Raising a lower bound a few operators at a time: one Ti–O σ and one π bond and one lone pair of TiFO⁺, with one electron removed

TiFO⁺, linear at the metal. Bond lengths in Å: Ti–O 1.60. We keep 6 electrons in 5 localized RHF/def2-SVP orbitals, and freeze the other 32. Filled in the mean field: 1 = σ(Ti–O), 2 = p(F), 3 = π(Ti–O). Empty: 4 = π*(Ti–O), 5 = σ*(Ti–O).

Let a_p and b_p remove an up and a down electron from orbital p, and E_pq = a_p†a_q + b_p†b_q. Then H = Σ h_pq E_pq + ½ Σ (pq|rs) (E_pq E_rs − δ_qr E_ps) is defined by these rounded integrals, with h_pq = h_qp and (pq|rs) = (qp|rs) = (rs|pq). Any others are set to zero. That can drop small repulsion integrals, apart from their mean field, which we add to h. With that and the rounding, this H is only a model of the active space. Energies are in millihartree.
h11 = −3525, h22 = −2438, h33 = −2947, h44 = −2513, h55 = −2363, h15 = 204, h23 = 4, h24 = 31, h34 = 178
(11|11) = 816, (11|22) = 201, (11|33) = 620, (11|44) = 495, (11|55) = 521, (22|22) = 810, (22|33) = 188, (22|44) = 312, (22|55) = 324, (33|33) = 599, (33|44) = 455, (33|55) = 427, (44|44) = 554, (44|55) = 531, (55|55) = 569
(13|13) = 55, (14|14) = 12, (15|15) = 128, (23|23) = 3, (24|24) = 41, (25|25) = 6, (34|34) = 135, (35|35) = 12, (45|45) = 16
(11|15) = −128, (11|23) = 9, (11|24) = −46, (11|34) = −90, (22|15) = 51, (22|23) = −3, (22|24) = 122, (22|34) = 54, (33|15) = −97, (33|23) = 13, (33|24) = −41, (33|34) = −115, (44|15) = 47, (44|23) = −12, (44|24) = −41, (44|34) = 52, (55|15) = 57, (55|23) = −12, (55|24) = −34, (55|34) = 59
(12|13) = 2, (12|14) = −2, (12|35) = −2, (13|14) = −14, (13|25) = −2, (13|35) = −16, (13|45) = 16, (14|35) = 11, (15|23) = −15, (15|24) = −3, (15|34) = 109, (23|24) = 4, (23|34) = −19, (24|34) = −5

Here we take one electron away, and keep the same orbitals and geometry.

E₀ is the lowest energy of this finite-basis H for 5 electrons with total spin 1/2. ⟨H⟩ is linear in the moments γ_pq = ⟨E_pq⟩ and Γ(pq|rs) = ⟨E_pq E_rs⟩ − δ_qr γ_ps, the spin-free one- and two-electron reduced density matrices (RDMs). As H is real, we can take the state to be real, with γ_pq = γ_qp and Γ(pq|rs) = Γ(rs|pq) = Γ(qp|sr). Minimizing ⟨H⟩ over all values of the moments that meet a chosen set of necessary conditions is a semidefinite program, and gives a lower bound (the variational 2-RDM method, or bootstrap).

Our operators are the excitations E_pq, the triplet excitations M_pq = √6 b_p†a_q, the singlet pairs S_pq = b_q a_p + b_p a_q, the triplet pairs T_pq = √6 a_q a_p, the hole pairs S† and T†, and c_p = √2 a_p and c†. The square roots only clear fractions. Averaging a state over all directions of its spin leaves γ and Γ unchanged, so we always do so, for trial states too. Then γ and Γ determine the averages of our operators' products. Normal ordering gives
⟨E_pq†E_rs⟩ = δ_pr γ_qs + Γ(qp|rs)
⟨M_pq†M_rs⟩ = 3δ_pr γ_qs − Γ(qp|rs) − 2Γ(qs|rp)
⟨S_pq†S_rs⟩ = Γ(pr|qs) + Γ(ps|qr)
⟨T_pq†T_rs⟩ = Γ(pr|qs) − Γ(ps|qr)
For holes, add 2δ_pq w_rs + 2δ_rs w_pq − δ_ps w_rq − δ_rq w_ps to each Γ(pq|rs), where w = δ − γ.

The N-representability conditions that we impose are:
- Sum rules, two for the number of electrons and one for the total spin: Σ γ_pp = 5, Σ_r Γ(pq|rr) = 4γ_pq and Σ Γ(pq|qp) = −4.
- Box bounds: 0 ≤ γ_pp ≤ 2, 0 ≤ Γ(pp|qq) ≤ 4, and any other γ is within ±1 and Γ within ±2.
- ⟨A†A⟩ ≥ 0 for each single operator A above.
- The square O†O has ⟨O†O⟩ ≥ 0 for every real combination O of the operators in a chosen basis, so that their moment matrix ⟨A†B⟩ is positive semidefinite. It has a block for each type of operator, and the constant 1 counts as type E. Complete blocks give the P (S, T), Q (S†, T†) and G (E, M) conditions.

This H is small enough to diagonalize, so we do that first. To make a trial state, we take the main kets of the exact lowest state, and optimize and round their amplitudes. This trial state, which we don't normalize, gives an upper bound. In its kets, pq creates the singlet pair a_p†b_q† + a_q†b_p†, pp creates a_p†b_p†, and a lone p creates a_p†.
ψ = 100|11 22 3⟩ + 73|11 33 2⟩ − 23|11 22 4⟩ − 19|11 24 3⟩ − 17|11 44 2⟩ + 10|11 33 4⟩ − 9|11 44 3⟩ + 4|11 34 2⟩ − 4|15 22 3⟩ − 4|22 55 3⟩ − 4|33 55 2⟩ − 3|15 34 2⟩ + 2|13 22 5⟩ − 2|15 22 4⟩ + 2|15 24 3⟩ + 2|15 44 2⟩ + 2|22 55 4⟩ + |13 45 2⟩ + |15 44 3⟩
Its energy is U ≈ −10971.307. The orbitals hold 1.99, 1.60, 1.26, 0.14 and 0.01 electrons. By the gap we mean U minus the lower bound, and by a gain or loss a rise or fall of the lower bound. We also solve with complete blocks beforehand, and use that bound and E₀ to judge our progress and decide when to stop.

We start with the operators that act only within orbitals {1, 5}, {2} or {3, 4}:
Complete blocks: c, c†
Block E: 1, E11, E15, E22, E33, E34, E43, E44, E51, E55
Block M: M11, M15, M22, M33, M34, M43, M44, M51, M55
Block S: S11, S15, S22, S33, S34, S44, S55
Block S†: S11†, S15†, S22†, S33†, S34†, S44†, S55†
Block T: T15, T34
Block T†: T15†, T34†
The bound is then −12387.

At each step we look for single operators or small groups that would rule out the current minimizer, and shortlist them, mainly by cheap estimates that use ψ. We try each candidate by solving again, and keep the one that raises the bound most per operator. Those that we show or work through are picked afterwards: the winner, and a sample that favours large gains and violations. Choices are made before rounding, and ties or very near ties are broken arbitrarily. Gains, losses and computed bounds follow from the rounded gaps, so a very small gain or loss shows as zero. Moments, matrix entries, weights and other diagnostics are each rounded from unrounded values, so they can disagree in the last digits, or show as zero when small. Numbers are computed in floating point unless they are called proved. Proved bounds are rounded outwards, and the windows between them come from the printed numbers. By the minimizer we mean the optimal moments, taken near their analytic centre if they aren't unique.

In tables, O combines the new operators, and perhaps some already in the basis, so that its square has a negative average at the minimizer.

Steps 1 to 4, showing only what we keep:
step | gap | add | O | ⟨O†O⟩ | in ψ | gain
1 | 1416 | S24† | S22† + S24† | −11 | 0.2 | 877
2 | 539 | E32 | E32 − 0.8 E15 − 0.8 E55 | −5.9 | 0.71 | 316
3 | 222.9 | E24 | E15 − E24 | −4.0 | 0.15 | 126.1
4 | 96.8 | S23† | S15† − S23† | −8.0 | 0.05 | 30.1

The dual solution is a certificate: it writes ⟨H⟩ as the bound plus nonnegative terms, such as weighted squares. A term's slack is its value in ψ, so the slacks add up to the gap and show where the bound, or ψ, falls short. In a tight certificate, an operator's square can therefore have a large weight only if the operator nearly annihilates ψ. A certificate's split into squares isn't unique, so squares that we quote in different places can come from different splits.

Step 5. The gap is 66.7. We try 22 candidates, and show 10.
Slack in each block or other part of the certificate, leaving out any that rounds to zero: box bounds 33, single operators 2, E 23, M 7, S 1, S† 1.
(a) The minimizer has Γ(12|41) = 2 (0.20 in ψ; coefficient −4 in ⟨H⟩, counting every term with this moment), γ11 = 1.97, γ22 = 1.73, Γ(11|11) = 1.96, Γ(11|24) = −0.66, Γ(22|44) = 0.10 and Γ(24|42) = 0.08. For O = M11 + 0.5 M42,
⟨O†O⟩ = [3γ11 − 3Γ(11|11)] + 0.25[3γ22 − 2Γ(22|44) − Γ(24|42)] − [Γ(11|24) + 2Γ(12|41)] = 0.03 + 1.23 − 3.34 = −2.08, against 1.1 in ψ.
Adding M42 would constrain Γ(12|41), whose box-bound term has slack 7. It gains 7.3.
(b) The minimizer has Γ(12|31) = −2 (0.42 in ψ; coefficient 4 in ⟨H⟩). For A = T12† and B = T13†,
⟨A†A⟩ = 6 − 3γ11 − 3γ22 + Γ(11|22) − Γ(12|21) = 0.08
⟨A†B⟩ = −3γ23 + Γ(11|23) − Γ(12|31) = 2.27, ⟨B†B⟩ = 6 − 3γ11 − 3γ33 + Γ(11|33) − Γ(13|31) = 0.03
So O = A − B has ⟨O†O⟩ = −4.4, against 0.02 in ψ.
Adding T12† and T13† would constrain Γ(12|31), whose box-bound term has slack 10. They gain 8.8, though neither helps alone.
(c) The minimizer has Γ(12|35) = 2 (−0.01 in ψ; coefficient −4 in ⟨H⟩), γ33 = 1.14, γ55 = 0.03, Γ(11|55) = 0.02, Γ(15|32) = 1.07, Γ(15|51) = 0.01, Γ(22|33) = 1.86 and Γ(23|32) = −0.94. For O = M15 + 0.9 M23,
⟨O†O⟩ = [3γ55 − 2Γ(11|55) − Γ(15|51)] + 0.81[3γ33 − 2Γ(22|33) − Γ(23|32)] − 1.8[2Γ(12|35) + Γ(15|32)] = 0.04 + 0.52 − 9.13 = −8.57, against 0.83 in ψ.
Adding M23 would constrain Γ(12|31), Γ(12|35) and Γ(13|25), whose box-bound terms have slack 10 + 8 + 8 = 26. It gains 23.7.
Gains from other candidates: E12 and E13 → 8.9; E12 and E14 → 6.7; M24 → 6.7; M32 → 21.9; S12† and S13† → 8.7; S12† and S14† → 6.6; S13† and S25† → 12.1.
We keep M23, which moves an electron from π(Ti–O) to p(F) and flips its spin. The operator M23 − 0.7 M33 puts an electron into the combination of orbitals φ2 − 0.7φ3 (where φ_p is orbital p), which already holds 1.88 electrons. So its square averages to only 0.28 in ψ, against 1.1 for M23 alone. The new certificate has M23 in the square of M23 + 0.96 M44 − 0.66 M34 − 0.32 M33 + 0.28 M15 + …, with weight 3.6, and its cross terms with M23 supply all of the coefficient −4 of Γ(12|35) in ⟨H⟩.

If a square averages to −v at the minimizer, forcing it up to zero should raise the bound by about kv²/2, where k is its stiffness. A new operator often gains more than that, since it allows other squares too. One extra solve gives the stiffness of every square: 1/k = gᵀ(∇²Φ)⁻¹g, where g is the gradient of that average with respect to the independent moments, and Φ = −μ Σ log det is the interior-point solver's barrier, summed over the blocks and scalar inequalities, at the central path's point with μ = gap/200. These estimates can be a poor guide, so we leave them out at steps where box bounds account for much of the gap, and out of a step's table, or its set of worked examples, if that has an estimate far above the gap.

Step 6. The gap is 43.0. We try 22 candidates, and show 9.
Terms with most slack, taking at most one from each block: the square of E33 + 0.84 E11 − 0.79 E15 − 2.58 + … with weight 52 has 16; 4.0(2 − Γ(12|41)) has 7.
(a) The minimizer has Γ(12|41) = 2 (0.20 in ψ; coefficient −4 in ⟨H⟩), γ11 = 1.97, γ44 = 0.13, Γ(11|11) = 1.95, Γ(11|24) = −0.65, Γ(22|44) = 0.10 and Γ(24|42) = 0.08. For O = M11 + M24,
⟨O†O⟩ = [3γ11 − 3Γ(11|11)] + [3γ44 − 2Γ(22|44) − Γ(24|42)] − 2[Γ(11|24) + 2Γ(12|41)] = 0.06 + 0.11 − 6.70 = −6.53, against 0.13 in ψ.
Adding M24 would give the enlarged matrix the lowest eigenvalue −3.3, whose eigenvector's square has stiffness 13, which suggests a gain of 71, except that a gain can't exceed the gap. It gains 6.8.
(b) The minimizer has Γ(15|32) = 1.05 (0.04 in ψ; coefficient −30 in ⟨H⟩), γ33 = 1.16, γ55 = 0.04, Γ(15|51) = 0.00 and Γ(23|32) = −0.94. For O = E15 − 0.9 E23,
⟨O†O⟩ = [γ55 + Γ(15|51)] + 0.81[γ33 + Γ(23|32)] − 1.8Γ(15|32) = 0.04 + 0.18 − 1.89 = −1.67, against 0.23 in ψ.
Adding E23 would give eigenvalue −1.0 and stiffness 42, so we expect 21. It gains 15.1.
(c) The minimizer has γ22 = 1.70. For O = M11 + 0.5 M42,
⟨O†O⟩ = [3γ11 − 3Γ(11|11)] + 0.25[3γ22 − 2Γ(22|44) − Γ(24|42)] − [Γ(11|24) + 2Γ(12|41)] = 0.06 + 1.21 − 3.35 = −2.08, against 1.1 in ψ.
Adding M42 would give eigenvalue −1.9 and stiffness 16, so we expect 29. It gains 7.1.
Gains from other candidates: S12 and S14 → 3.5; S12† and S14† → 6.6; T12 and T14 → 5.1; T12, T14 and T35 → 6.7; T13 and T25 → 5.8; T12† and T14† → 6.5.
We keep E23, which moves an electron from π(Ti–O) to p(F).

Step 7. The gap is 27.91. We try 22 candidates.
Terms with most slack: 4.0(2 − Γ(12|41)) has 7; the square of E15 + 0.57 E34 − 0.52 E11 + 1.44 + … with weight 269 has 5.
The off-diagonal moments that lower the minimizer's energy most, relative to ψ, are Γ(15|34) = −0.21 (−0.09 in ψ; coefficient 218 in ⟨H⟩), Γ(11|34) = 0.01 (−0.08 in ψ; coefficient −180 in ⟨H⟩), Γ(34|34) = −0.21 (−0.14 in ψ; coefficient 135 in ⟨H⟩) and Γ(22|24) = −0.298 (−0.267 in ψ; coefficient 244 in ⟨H⟩).
As a check, we then solve for each operator not yet in block M, with these gains: M12 → 0.00; M13 → 0.00; M14 → 0.00; M21 → 0.00; M24 → 7.12; M25 → 0.00; M31 → 0.00; M32 → 2.83; M35 → 0.00; M41 → 0.00; M42 → 6.68; M45 → 0.00; M52 → 0.00; M53 → 0.00; M54 → 0.00.
And for each not yet in block S: S12 → 0.00; S13 → 0.00; S14 → 0.00; S23 → 0.72; S24 → 0.17; S25 → 0.00; S35 → 0.00; S45 → 0.00.
The same check in blocks T and T† gives only gains that round to zero.
The best of these is also the best of our candidates. We keep M24, which moves an electron from π*(Ti–O) to p(F) and flips its spin. To see why M24 and M22 go together, note that M24|11 33 4⟩ = M22|11 33 2⟩. These kets have amplitudes 10 and 73 in ψ, so they cancel in M24 − 0.14 M22. Its square averages to 0.072 in ψ, against 0.10 for M24 alone. The new certificate has M24 in the square of M24 + 0.59 M11 + 0.5 M44 − 0.18 M22 + …, with weight 1.7, and its cross terms with M24 supply all of the coefficient −4 of Γ(12|41) in ⟨H⟩.

Step 8. The gap is 20.79. We try 22 candidates, and show 6.
The minimizer has γ33 = 1.32 (1.26 in ψ) and Γ(13|35) = 0.14 (0.06 in ψ; coefficient −32 in ⟨H⟩). For A = S13† and B = S35†,
⟨A†A⟩ = 2 − γ11 − γ33 + Γ(11|33) + Γ(13|31) = 0
⟨A†B⟩ = −γ15 + Γ(13|35) + Γ(15|33) = 0.15, ⟨B†B⟩ = 2 − γ33 − γ55 + Γ(33|55) + Γ(35|53) = 0.67
So O = A − 0.2B has ⟨O†O⟩ = −0.033, against 0.017 in ψ.
Adding S13† and S35† would give eigenvalue −0.030 and stiffness 2700, so we expect 1.2. They gain 1.76, though neither helps alone.
Other candidates:
add | lowest eigenvector of the enlarged matrix | eigenvalue −v | eigenvector's square in ψ | k | kv²/2 | gain
E25, E31 | 0.8 E25 − 0.6 E31 | −0.49 | 0.22 | 31 | 3.7 | 2.14
M32 | 0.8 M15 + 0.5 M32 − 0.3 M22 + 0.08 M34 + … | −1.0 | 0.29 | 10 | 5.0 | 2.83
S23 | 0.7 S44 + 0.4 S23 + 0.4 S33 + 0.3 S34 + … | −0.065 | 0.0052 | 140 | 0.30 | 0.82
S12†, S35† | 0.8 S12† − 0.5 S35† | −0.47 | 0.22 | 32 | 3.5 | 2.07
T12†, T35†, T45† | 0.9 T12† − 0.3 T35† + 0.07 T45† | −0.22 | 0.25 | 55 | 1.3 | 1.14
We keep M32, which moves an electron from p(F) to π(Ti–O) and flips its spin. The operator M32 − 1.5 M22 puts an electron into the combination of orbitals φ3 − 1.5φ2, which already holds 1.88 electrons. So its square averages to only 0.69 in ψ, against 2.1 for M32 alone. The new certificate has M32 in the square of M44 − 0.96 M55 − 0.91 M11 − 0.5 M15 − 0.23 M32 + 0.22 M22 + …, with weight 8.2, and its cross terms with M32 supply −3.9 of the coefficient −4 of Γ(13|25) in ⟨H⟩.

Step 9. The gap is 17.96. We try 22 candidates, and show 9.
Terms with most slack: the square of E15 + 0.63 E34 − 0.55 E11 + 1.5 + … with weight 247 has 4.7; the square of M15 − 0.46 M55 − 0.33 M11 − 0.17 M34 + … with weight 93 has 3.4.
(a) The minimizer has Γ(22|24) = −0.299 (−0.267 in ψ; coefficient 244 in ⟨H⟩) and γ24 = −0.220 (−0.203 in ψ; coefficient 62 in ⟨H⟩). For A = E24, B = E22, C = E33 and D = E42,
⟨A†A⟩ = γ44 + Γ(24|42) = 0.1774
⟨A†B⟩ = γ24 + Γ(22|24) = −0.5196, ⟨B†B⟩ = γ22 + Γ(22|22) = 2.729
⟨A†C⟩ = Γ(24|33) = −0.155, ⟨B†C⟩ = Γ(22|33) = 1.869, ⟨C†C⟩ = γ33 + Γ(33|33) = 1.977
⟨A†D⟩ = Γ(24|24) = −0.151, ⟨B†D⟩ = Γ(22|24) = −0.299, ⟨C†D⟩ = Γ(24|33) = −0.155, ⟨D†D⟩ = γ22 + Γ(24|42) = 1.62
So O = A + 0.4B − 0.3C + 0.14D has ⟨O†O⟩ = −0.010, against 0.013 in ψ.
Adding E42 would give eigenvalue −0.028 and stiffness 2600, so we expect 1.0. It gains 1.64.
(b) The minimizer has Γ(44|44) = 0.08 (0.04 in ψ) and Γ(45|54) = −0.04 (0.00 in ψ; coefficient 16 in ⟨H⟩). For A = M44, B = M55 and C = M42,
⟨A†A⟩ = 3γ44 − 3Γ(44|44) = 0.128
⟨A†B⟩ = −Γ(44|55) − 2Γ(45|54) = 0.0348, ⟨B†B⟩ = 3γ55 − 3Γ(55|55) = 0.060
⟨A†C⟩ = 3γ24 − 3Γ(24|44) = −0.701, ⟨B†C⟩ = −Γ(24|55) − 2Γ(25|54) = 0.033, ⟨C†C⟩ = 3γ22 − 2Γ(22|44) − Γ(24|42) = 4.45
So O = A − 0.6B + 0.16C has ⟨O†O⟩ = −0.0089, against 0.22 in ψ.
Adding M42 would give eigenvalue −0.054 and stiffness 32, so we expect 0.05. It gains 0.50.
Gains from other candidates: E12 and E13 → 0.11; S23 → 0.64; S24 → 0.25; S12†, S13† and S25† → 1.27; S13† and S35† → 1.65; S13† and S45† → 1.77; T24 → 0.00.
We keep E42, which moves an electron from p(F) to π*(Ti–O). The new certificate has E42 in the square of E24 + 0.73 E22 − 0.3 E33 + 0.14 E42 + …, with weight 58, and its cross terms with E42 supply 17 of the coefficient 41 of Γ(24|24) in ⟨H⟩.

Step 10. The gap is 16.32. We try 22 candidates, and show 10.
Slack by part: single operators 1.4, E 6.7, M 6.3, S 0.5, S† 1.3, T 0.1.
The minimizer has γ33 = 1.30 (1.26 in ψ) and Γ(13|35) = 0.14 (0.06 in ψ; coefficient −32 in ⟨H⟩). For A = S13† and B = S35†,
⟨A†A⟩ = 2 − γ11 − γ33 + Γ(11|33) + Γ(13|31) = 0
⟨A†B⟩ = −γ15 + Γ(13|35) + Γ(15|33) = 0.14, ⟨B†B⟩ = 2 − γ33 − γ55 + Γ(33|55) + Γ(35|53) = 0.68
So O = A − 0.2B has ⟨O†O⟩ = −0.029, against 0.017 in ψ.
Adding S13† and S35† would give eigenvalue −0.028 and stiffness 2900, so we expect 1.1. They gain 1.61, though neither helps alone.
Other candidates:
add | eigenvector | −v | in ψ | k | kv²/2 | gain
E13, E25, E54 | 0.6 E54 − 0.6 E25 + 0.6 E13 | −0.078 | 0.037 | 0.20 | <0.01 | 1.05
E13, E45 | 0.8 E45 + 0.6 E13 | −0.018 | 0.012 | 1000 | 0.16 | 0.17
E13, E54 | 0.8 E13 + 0.6 E54 | −0.037 | 0.026 | 1400 | 1.0 | 1.05
M25, M45, M54 | 0.8 M25 + 0.6 M54 + 0.3 M45 | −0.10 | 0.14 | 1.3 | 0.01 | 0.01
M42 | 0.8 M15 − 0.5 M44 + 0.2 M55 − 0.2 M42 + … | −0.041 | 0.058 | 54 | 0.05 | 0.31
S23 | 0.6 S55 − 0.5 S44 − 0.5 S23 − 0.3 S34 + … | −0.063 | 0.010 | 28 | 0.06 | 0.45
S24 | 0.7 S55 − 0.7 S24 − 0.1 S22 + 0.1 S33 + … | −0.17 | 0.005 | 2.9 | 0.04 | 0.16
S12†, S13†, S35† | 0.8 S13† + 0.5 S12† − 0.2 S35† | −0.058 | 0.014 | 420 | 0.71 | 1.97
S13†, S45† | S13† + 0.1 S45† | −0.027 | 0.023 | 3800 | 1.4 | 1.71
We keep S13† and S45†.

Step 11. The gap is 14.61. We try 22 candidates, and show 12.
(a) The minimizer has Γ(13|35) = 0.14 (0.06 in ψ; coefficient −32 in ⟨H⟩) and γ33 = 1.283 (1.264 in ψ). For A = S13†, B = S35† and C = S45†,
⟨A†A⟩ = 2 − γ11 − γ33 + Γ(11|33) + Γ(13|31) = 0.014
⟨A†B⟩ = −γ15 + Γ(13|35) + Γ(15|33) = 0.142, ⟨B†B⟩ = 2 − γ33 − γ55 + Γ(33|55) + Γ(35|53) = 0.69
⟨A†C⟩ = Γ(14|35) + Γ(15|34) = −0.16, ⟨B†C⟩ = −γ34 + Γ(34|55) + Γ(35|54) = −0.01, ⟨C†C⟩ = 2 − γ44 − γ55 + Γ(44|55) + Γ(45|54) = 1.85
So O = A − 0.2B + 0.1C has ⟨O†O⟩ = −0.028, against 0.021 in ψ.
Adding S35† would give eigenvalue −0.027 and stiffness 3100, so we expect 1.1. It gains 1.70.
(b) The minimizer has Γ(34|34) = −0.20 (−0.14 in ψ; coefficient 135 in ⟨H⟩). For A = S44, B = S33, C = S23 and D = S22,
⟨A†A⟩ = 2Γ(44|44) = 0.148
⟨A†B⟩ = 2Γ(34|34) = −0.391, ⟨B†B⟩ = 2Γ(33|33) = 1.27
⟨A†C⟩ = 2Γ(24|34) = 0.251, ⟨B†C⟩ = 2Γ(23|33) = −0.801, ⟨C†C⟩ = Γ(22|33) + Γ(23|32) = 0.91
⟨A†D⟩ = 2Γ(24|24) = −0.234, ⟨B†D⟩ = 2Γ(23|23) = −0.03, ⟨C†D⟩ = 2Γ(22|23) = −0.85, ⟨D†D⟩ = 2Γ(22|22) = 2.40
So O = A + 0.6B + 0.5C + 0.3D has ⟨O†O⟩ = −0.056, against 0.010 in ψ.
Adding S23 would give eigenvalue −0.067 and stiffness 26, so we expect 0.06. It gains 0.44.
Gains from other candidates: E13 and E45 → 0.17; E13 and E54 → 0.36; M42 → 0.16; S24 → 0.22; S12† → 0.19; S12† and S14† → 1.14; S12†, S14† and S25† → 2.57; S12†, S14† and S35† → 2.83; S12† and S25† → 1.68; S25† → 1.59.
We keep S35†, which puts a singlet pair into π(Ti–O) and σ*(Ti–O). Note that S13†|15 22 3⟩ = −S35†|11 22 3⟩ and S13†|13 22 5⟩ = 2 S35†|11 22 3⟩. In ψ, |15 22 3⟩, |13 22 5⟩ and |11 22 3⟩ have amplitudes −4, 2 and 100, so they cancel in S13† − 0.08 S35†. Its square averages to 0.0059 in ψ, against 0.010 for S13† alone. The new certificate has S35† in the square of S13† − 0.13 S35† + 0.08 S45†, with weight 96, and its cross terms with S35† supply −24 of the coefficient −32 of Γ(13|35) in ⟨H⟩.

Step 12. The gap is 12.91. We try 20 candidates, and show 9.
Terms with most slack: the square of E15 + 0.64 E34 − 0.54 E11 + 1.57 + … with weight 239 has 4.3; the square of M34 + 0.88 M11 − 0.58 M44 − 0.57 M15 + … with weight 15 has 1.9; the square of S13† − 0.13 S35† + 0.08 S45† with weight 96 has 0.9.
(a) The minimizer has Γ(45|54) = −0.032 (−0.002 in ψ; coefficient 16 in ⟨H⟩), Γ(25|54) = −0.018 (0.000 in ψ; coefficient 0 in ⟨H⟩), γ55 = 0.032 and Γ(25|52) = −0.014. For O = E45 + 0.6 E25,
⟨O†O⟩ = [γ55 + Γ(45|54)] + 0.36[γ55 + Γ(25|52)] + 1.2Γ(25|54) = 0.0000 + 0.0065 − 0.0216 = −0.0151, against 0.013 in ψ.
Adding E25 and E45 would give eigenvalue −0.011 and stiffness 1700, so we expect 0.10. They gain 0.18, though neither helps alone.
(b) The minimizer has Γ(13|54) = −0.023 (0.000 in ψ; coefficient 32 in ⟨H⟩), γ33 = 1.286 and Γ(13|31) = −1.256. For O = E45 + 0.5 E13,
⟨O†O⟩ = [γ55 + Γ(45|54)] + 0.25[γ33 + Γ(13|31)] + Γ(13|54) = 0.0000 + 0.0075 − 0.0230 = −0.0155, against 0.015 in ψ.
Adding E13 and E45 would give eigenvalue −0.012 and stiffness 1800, so we expect 0.13. They gain 0.17, though neither helps alone.
(c) The minimizer has Γ(25|45) = 0.117 (0.00 in ψ; coefficient 0 in ⟨H⟩), γ44 = 0.13, Γ(22|55) = 0.01 and Γ(44|55) = 0.04. For O = M25 + 0.7 M54,
⟨O†O⟩ = [3γ55 − 2Γ(22|55) − Γ(25|52)] + 0.49[3γ44 − 2Γ(44|55) − Γ(45|54)] − 4.2Γ(25|45) = 0.09 + 0.17 − 0.49 = −0.23, against 0.21 in ψ.
Adding M25 and M54 would give eigenvalue −0.17 and stiffness 1.4, so we expect 0.02. They gain 0.01, though neither helps alone. The new minimizer satisfies this square mainly by moving Γ(25|45) from 0.117 to 0.055.
Gains from other candidates: E25, E45 and E54 → 0.26; E25 and E54 → 0.02; M42 → 0.08; S24 → 0.32; S12† → 0.17; S14† → 0.81.
We keep S14†, which puts a singlet pair into σ(Ti–O) and π*(Ti–O). Since S14† puts an electron into the nearly full σ(Ti–O), it nearly annihilates ψ, and its square averages to only 0.0087 there. The new certificate has S14† in the square of S13† − 0.24 S14† − 0.13 S35† + 0.09 S45†, with weight 93, and its cross terms with S14† supply −44 of the coefficient −180 of Γ(11|34) in ⟨H⟩.

Step 13. The gap is 12.10. We try 19 candidates, and show 7.
Slack by part: single operators 0.6, E 5.8, M 3.2, S 0.5, S† 1.9, T 0.1.
add | eigenvector | −v | in ψ | k | kv²/2 | gain
E13, E25, E54 | 0.7 E25 − 0.6 E54 − 0.3 E13 | −0.092 | 0.045 | 0.29 | <0.01 | 0.04
E45, E52 | E45 − 0.08 E52 | −0.011 | 0.023 | 370 | 0.02 | 0.05
M25, M35 | 0.8 M35 + 0.6 M25 | −0.019 | 0.022 | 240 | 0.04 | 0.07
M25, M54 | 0.8 M25 + 0.6 M54 | −0.21 | 0.15 | 1.3 | 0.03 | 0.03
S23 | 0.6 S55 − 0.5 S23 − 0.4 S44 − 0.3 S33 + … | −0.072 | 0.0082 | 27 | 0.07 | 0.48
S24 | 0.7 S55 − 0.7 S24 − 0.1 S22 + 0.09 S33 + … | −0.24 | 0.007 | 3.4 | 0.10 | 0.36
S12† | 0.8 S13† + 0.6 S12† − 0.1 S35† − 0.06 S14† + … | −0.046 | 0.012 | 400 | 0.42 | 0.32
We keep S23, which takes a singlet pair from p(F) and π(Ti–O). Note that S23|11 33 2⟩ = −0.5 S22|11 22 3⟩. These kets have amplitudes 73 and 100 in ψ, so they cancel in S23 + 0.36 S22. Its square averages to 0.58 in ψ, against 0.90 for S23 alone. The new certificate has S23 in the square of S34 + 0.64 S44 + 0.35 S15 + 0.32 S23 + 0.24 S22 + 0.21 S33 + …, with weight 17, and its cross terms with S23 supply 4.5 of the coefficient 26 of Γ(23|33) in ⟨H⟩.

Step 14. The gap is 11.62. We try 20 candidates, and show 11.
(a) The minimizer has Γ(25|45) = 0.098 (0.00 in ψ; coefficient 0 in ⟨H⟩), Γ(22|44) = 0.11, Γ(24|42) = 0.03 and Γ(55|55) = 0.01. For O = S55 − 0.8 S24,
⟨O†O⟩ = 2Γ(55|55) + 0.64[Γ(22|44) + Γ(24|42)] − 3.2Γ(25|45) = 0.02 + 0.09 − 0.31 = −0.20, against 0.11 in ψ.
Adding S24 would give eigenvalue −0.18 and stiffness 3.0, so we expect 0.05. It gains 0.15.
(b) The minimizer has γ33 = 1.292 (1.264 in ψ) and Γ(15|34) = −0.18 (−0.09 in ψ; coefficient 218 in ⟨H⟩). For A = S13†, B = S25† and C = S45†,
⟨A†A⟩ = 2 − γ11 − γ33 + Γ(11|33) + Γ(13|31) = 0.0247
⟨A†B⟩ = Γ(12|35) + Γ(15|32) = 0.061, ⟨B†B⟩ = 2 − γ22 − γ55 + Γ(22|55) + Γ(25|52) = 0.39
⟨A†C⟩ = Γ(14|35) + Γ(15|34) = −0.158, ⟨B†C⟩ = −γ24 + Γ(24|55) + Γ(25|54) = 0.20, ⟨C†C⟩ = 2 − γ44 − γ55 + Γ(44|55) + Γ(45|54) = 1.85
So O = A − 0.2B + 0.1C has ⟨O†O⟩ = −0.0052, against 0.012 in ψ.
Adding S25† would give eigenvalue −0.0058 and stiffness 5400, so we expect 0.09. It gains 0.29.
(c) The minimizer has γ44 = 0.13, γ55 = 0.031, Γ(22|55) = 0.011, Γ(25|52) = −0.01, Γ(44|55) = 0.04 and Γ(45|54) = −0.03. For O = M25 + 0.7 M54,
⟨O†O⟩ = [3γ55 − 2Γ(22|55) − Γ(25|52)] + 0.49[3γ44 − 2Γ(44|55) − Γ(45|54)] − 4.2Γ(25|45) = 0.081 + 0.167 − 0.412 = −0.164, against 0.21 in ψ.
Adding M25 and M54 would give eigenvalue −0.11 and stiffness 1.3, so we expect 0.01. They gain 0.01. The new minimizer satisfies this square mainly by moving Γ(25|45) from 0.098 to 0.055.
Gains from other candidates: E13, E25 and E54 → 0.02; E13 and E54 → 0.01; E25 and E35 → 0.14; E25 and E54 → 0.01; M25, M35 and M54 → 0.02; M42 → 0.20; S12† → 0.27; T23 → 0.00.
We keep S25†, which puts a singlet pair into p(F) and σ*(Ti–O). The new certificate has S25† in the square of S13† − 0.24 S14† − 0.12 S25† + 0.11 S45† + …, with weight 93, and its cross terms with S25† supply −23 of the coefficient −30 of Γ(15|32) in ⟨H⟩.

Step 15. The gap is 11.33. We try 14 candidates, and show 7.
(a) The minimizer has Γ(25|45) = 0.11 (0.00 in ψ; coefficient 0 in ⟨H⟩), Γ(22|44) = 0.11, Γ(24|42) = 0.03 and Γ(55|55) = 0.01. For O = S55 − 0.8 S24,
⟨O†O⟩ = 2Γ(55|55) + 0.64[Γ(22|44) + Γ(24|42)] − 3.2Γ(25|45) = 0.02 + 0.09 − 0.35 = −0.24, against 0.11 in ψ.
Adding S24 would give eigenvalue −0.20 and stiffness 2.9, so we expect 0.06. It gains 0.16.
(b) The minimizer has Γ(25|45) = 0.109 (0.00 in ψ; coefficient 0 in ⟨H⟩), γ44 = 0.13, γ55 = 0.031, Γ(22|55) = 0.01, Γ(25|52) = −0.01, Γ(44|55) = 0.04 and Γ(45|54) = −0.03. For O = M25 + 0.7 M54,
⟨O†O⟩ = [3γ55 − 2Γ(22|55) − Γ(25|52)] + 0.49[3γ44 − 2Γ(44|55) − Γ(45|54)] − 4.2Γ(25|45) = 0.08 + 0.17 − 0.46 = −0.21, against 0.21 in ψ.
Adding M25 and M54 would give eigenvalue −0.15 and stiffness 1.2, so we expect 0.01. They gain 0.01. The new minimizer satisfies this square mainly by moving Γ(25|45) from 0.109 to 0.054.
Gains from other candidates: E25 and E35 → 0.02; E25 and E54 → 0.02; M42 → 0.15; S12† → 0.08; T13†, T14† and T45† → 0.06.
We keep S24, which takes a singlet pair from p(F) and π*(Ti–O). Note that S24|11 24 3⟩ = S22|11 22 3⟩ and S24|11 34 2⟩ = −0.5 S22|11 22 3⟩. In ψ, |11 24 3⟩, |11 34 2⟩ and |11 22 3⟩ have amplitudes −19, 4 and 100, so they cancel in S24 + 0.21 S22. Its square averages to 0.039 in ψ, against 0.16 for S24 alone. The new certificate has S24 in the square of S24 − 0.58 S44 − 0.44 S34 − 0.22 S33 + 0.14 S22 + …, with weight 11, and its cross terms with S24 supply −9.2 of the coefficient −38 of Γ(23|43) in ⟨H⟩.

Step 16. The gap is 11.17. We try 22 candidates, and show 9.
add | eigenvector | −v | in ψ | k | kv²/2 | gain
E13, E31, E45 | 0.9 E45 + 0.4 E13 + 0.06 E31 | −0.015 | 0.012 | 2000 | 0.23 | 0.19
E13, E45 | 0.9 E45 + 0.5 E13 | −0.012 | 0.012 | 1800 | 0.13 | 0.14
E35, E45 | 0.7 E35 − 0.7 E45 | −0.0064 | 0.0070 | 1300 | 0.03 | 0.03
M42 | 0.5 M34 − 0.5 M15 − 0.5 M24 + 0.1 M42 + … | −0.017 | 0.019 | 170 | 0.02 | 0.32
S13, S45 | S45 + 0.1 S13 | −0.0068 | 0.0095 | 1800 | 0.04 | 0.06
S25, S35 | 0.7 S25 − 0.7 S35 | −0.025 | 0.0079 | 180 | 0.06 | 0.04
S12† | 0.8 S13† + 0.6 S12† − 0.2 S25† + 0.07 S45† + … | −0.026 | 0.012 | 170 | 0.06 | 0.06
T23 | 0.9 T15 + 0.4 T34 − 0.022 T23 | −0.0012 | 0.012 | 8.6 | <0.01 | 0.00
T13†, T14†, T45† | 0.8 T13† − 0.6 T14† − 0.05 T45† | −0.0060 | 0.011 | 1900 | 0.03 | 0.05
We keep M42, which moves an electron from p(F) to π*(Ti–O) and flips its spin. The new certificate has M42 in the square of M34 − 0.84 M24 − 0.67 M11 + 0.12 M42 + …, with weight 14, and its cross terms with M42 supply −10 of the coefficient −10 of Γ(24|34) in ⟨H⟩.

At step 15 we also tried adding many operators at once and pruning them, but got no better small group. With 17 operators added, the bound is −10982.16 and the gap is 10.85. We stop here, after trying one more step and undoing it, because its best candidate, E12, E13, E14, E21, E31, E35, E41, E45 and E52, found by adding many operators at once and pruning them, would gain 0.83, which is only 0.092 per operator.

To judge what completing one block would gain, we can add up kv²/2 over the negative eigenvectors that it would have at the last minimizer:
block | lowest eigenvalue | Σ kv²/2 | gain
E | −0.030 | <0.01 | 1.01
M | −0.048 | <0.01 | 0.33
S | −0.029 | 0.22 | 0.27
S† | −0.027 | 0.06 | 0.06
T | −0.00085 | <0.01 | 0.00
T† | −0.023 | 0.24 | 0.44
Completing every block, which gives all of P, Q and G, would leave a gap of 9.12. Adding the T1 and T2 conditions as well, ⟨O†O + OO†⟩ ≥ 0 for every cubic O, would leave 2.462.

To see which of the first 15 choices still matter, we take each out of the final basis in turn:
operators | gain when added | loss if removed now
S24† | 877 | 14.60
E32 | 316 | 9.38
E24 | 126.1 | 3.09
S23† | 30.1 | 2.62
M23 | 23.7 | 0.34
E23 | 15.1 | 0.90
M24 | 7.12 | 1.37
M32 | 2.83 | 1.27
E42 | 1.64 | 0.80
S13†, S45† | 1.71 | 4.43
S35† | 1.70 | 0.26
S14† | 0.81 | 0.99
S23 | 0.48 | 0.42
S25† | 0.29 | 0.26
S24 | 0.16 | 0.33

Every eigenstate is also stationary, with ⟨[H, E_pq]⟩ = 0, which is linear in the same moments.
This is what the most violated of these conditions would have gained at step 8, where the gap was 20.79 and our choice gained 2.83:
condition | value at the minimizer | gain
⟨[H, E15]⟩ = 0 | 13 | 0.07
⟨[H, E23]⟩ = 0 | 13 | 0.01
⟨[H, E24]⟩ = 0 | −14 | 0.01
⟨[H, E34]⟩ = 0 | 1.2 | 0.00
Imposing them for all p and q gains 0.12 at that step, 0.00 with the final basis, and 0.00 with complete blocks.

The sum-of-squares certificate for the conditions that we chose, rounded to rational numbers and verified in exact arithmetic, proves E₀ ≥ −10982.16. These are some of its main squares:
weight | operator | slack
377 | E15 − 0.29 E33 + 0.24 E34 + 0.75 + … | 2.8
184 | E33 + 0.76 E44 + 0.56 E22 − 2.91 + … | 0.8
182 | S22† + 0.29 S24† + 0.08 S23† + … | 0.1
80 | E22 − 0.7 E11 + 0.57 E44 + 0.55 E34 + … | 1.3
43 | E34 − 0.76 E24 − 0.56 E11 + 0.82 + … | 0.5
16 | M34 − 0.85 M24 + 0.27 M33 + 0.24 M32 + … | 0.8

With the trial state, we have proved −10982.16 ≤ E₀ ≤ −10971.30, a window of 10.86. Our earlier diagonalization gave E₀ ≈ −10972.44, so the lower bound is off by 9.72 and the upper by 1.14.